Partition function of an Ising ferromagnet on a random cubic graph

Spins σ = ±1 on sites a to n have H = −ΣJσσ′ over 21 bonds.
J = 1: al, bh, bn, cd, ce, cn, df, eg, ij, jm
J = 2: af, ai, dl, ek, fj, gm, hn
J = 3: bl, gk, hm, ik
Bound ln Z at kT = 5.

Bounds are rounded outwards (lower ones down, upper ones up), and the gaps between them come from the printed numbers.

As a trial state, keep only the tree af, ai, bl, bn, cn, dl, ek, fj, gk, gm, hm, hn, ik. Correlations multiply along it, with t₁ = tanh(1/5) = 0.1974, t₂ = tanh(2/5) = 0.3799 and t₃ = tanh(3/5) = 0.5370, so the other bonds' J⟨σσ⟩ are: al via ikgmhnb, t₁t₂³t₃⁴; bh via n, t₁t₂; cd via nbl, t₁²t₂t₃; ce via nhmgk, t₁t₂³t₃²; df via lbnhmgkia, t₁t₂⁵t₃⁴; eg via k, t₂t₃; ij via af, t₂³; jm via faikg, t₂⁴t₃². Gibbs–Bogoliubov adds (t₁t₂ + t₂t₃ + t₂³ + t₁²t₂t₃ + t₁t₂³t₃² + t₂⁴t₃² + t₁t₂³t₃⁴ + t₁t₂⁵t₃⁴)/T to 14 ln 2 + 7 ln cosh(2/5) + 4 ln cosh(3/5) + 2 ln cosh(1/5), so ln Z ≥ 11.040. Retuning the tree's correlations gives 11.055, with ek moving most, to 0.48.

If a random tree contains each bond with probability ρ, then H is the mean of tree models with couplings J/ρ, and convexity bounds ln Z from above. With the two trees
af, ai, bh, bl, bn, ce, cn, df, ek, gk, hm, ik, jm
ai, al, bl, cd, dl, eg, fj, gk, gm, hm, hn, ij, ik
equally likely, ln Z ≤ 14 ln 2 + 3 ln cosh(4/5) + 6 ln cosh(2/5) + 4 ln cosh(3/5) ≤ 11.725. Weighting all spanning trees by Π|J| makes ρ = |J| times the effective resistance: it runs from about 0.39 on eg to about 0.83 on hm. The unrounded values give 11.707.

Any n sites can hold Σρ ≤ n − 1, and within that limit the best ρ evens out |J|/ρ. Taking the densest part each time, and then contracting it, gives the bonds among e, g, i, k, with Σ|J| = 9 for three tree bonds; then bl, with Σ|J| = 3 for one tree bond; then hm, with Σ|J| = 3 for one tree bond; then the rest, with Σ|J| = 21 for eight tree bonds. So ln Z ≤ 14 ln 2 + 5 ln cosh(3/5) + 8 ln cosh(21/40) ≤ 11.611, whatever the signs.

Splitting Z by the relative signs of some spins merges them into one, which feels the sum of their fields. Each line bounds one branch's ln Z with its own best ρ, after any constant ΣJσσ′/T among the merged spins.
a = j: field 4f + 3i + l + m; 13 ln 2 + ln cosh(4/5) + 7 ln cosh(3/5) + 4 ln cosh(11/20) ≤ 11.070
a = −j: field i + l − m; 13 ln 2 + 5 ln cosh(3/5) + 6 ln cosh(7/15) + ln cosh(1/5) ≤ 10.513
a = j = d: field c + 5f + 3i + 3l + m; 12 ln 2 + ln cosh(1) + 7 ln cosh(22/35) + 3 ln cosh(3/5) ≤ 10.5624
a = j = −d: field −c + 3f + 3i − l + m; 12 ln 2 + 8 ln cosh(3/5) + 3 ln cosh(8/15) ≤ 10.0868
a = −j = d: field c + f + i + 3l − m; 12 ln 2 + 6 ln cosh(3/5) + 4 ln cosh(11/20) + ln cosh(1/5) ≤ 9.9352
a = −j = −d: field −c − f + i − l − m; 12 ln 2 + 5 ln cosh(3/5) + 5 ln cosh(12/25) + ln cosh(1/5) ≤ 9.7435
a = j = d = f: field c + 3i + 3l + m; 1 + 11 ln 2 + 7 ln cosh(22/35) + 3 ln cosh(3/5) ≤ 10.4354
a = j = d = −f: field c + 3i + 3l + m; −1 + 11 ln 2 + 7 ln cosh(22/35) + 3 ln cosh(3/5) ≤ 8.4354
a = j = −d = f: field −c + 3i − l + m; 3/5 + 11 ln 2 + 7 ln cosh(3/5) + 3 ln cosh(8/15) ≤ 9.8235
a = j = −d = −f: field −c + 3i − l + m; −3/5 + 11 ln 2 + 7 ln cosh(3/5) + 3 ln cosh(8/15) ≤ 8.6235
a = −j = d = f: field c + i + 3l − m; 1/5 + 11 ln 2 + 6 ln cosh(3/5) + 4 ln cosh(11/20) ≤ 9.4222
a = −j = d = −f: field c + i + 3l − m; −1/5 + 11 ln 2 + 6 ln cosh(3/5) + 4 ln cosh(11/20) ≤ 9.0222
a = −j = −d = f: field −c + i − l − m; −1/5 + 11 ln 2 + 5 ln cosh(3/5) + 5 ln cosh(12/25) ≤ 8.8305
a = −j = −d = −f: field −c + i − l − m; 1/5 + 11 ln 2 + 5 ln cosh(3/5) + 5 ln cosh(12/25) ≤ 9.2305
The table sums Z over these branches and those of further splits, giving each its own retuned tree for the lower bound. The spins are picked greedily for the upper bound, in an untimed search. Gaps are relative to ln Z − 14 ln 2, which by enumeration is 1.509.
spins merged | ln Z ≥ | ln Z ≤ | gap | time
aj | 11.088 | 11.523 | 29% | 0.1 s
ajd | 11.101 | 11.517 | 28% | 0.3 s
ajdf | 11.101 | 11.517 | 28% | 0.5 s
ajdfi | 11.101 | 11.538 | 29% | 0.8 s
ajdfig | 11.138 | 11.416 | 18% | 1 s
ajdfige | 11.162 | 11.349 | 12% | 2 s
ajdfigek | 11.162 | 11.349 | 12% | 4 s

Of two rings of 3 bonds, none is frustrated; of two rings of 4 bonds, none is frustrated. Enumeration gives the levels −36 (×2), −30 (×2), −28 (×8), −26 (×18), … and ln Z = 11.213. Bethe's choice ρ = 1 gives 11.129, which the bounds already show to be too low. At other temperatures, without branching, ln Z is bounded as follows.
T | tree ≥ | exact | reweighted ≤
20 | 9.78 | 9.80 | 9.83
10 | 10.03 | 10.08 | 10.20
5/2 | 15.46 | 15.76 | 16.46
5/4 | 29.50 | 29.51 | 29.66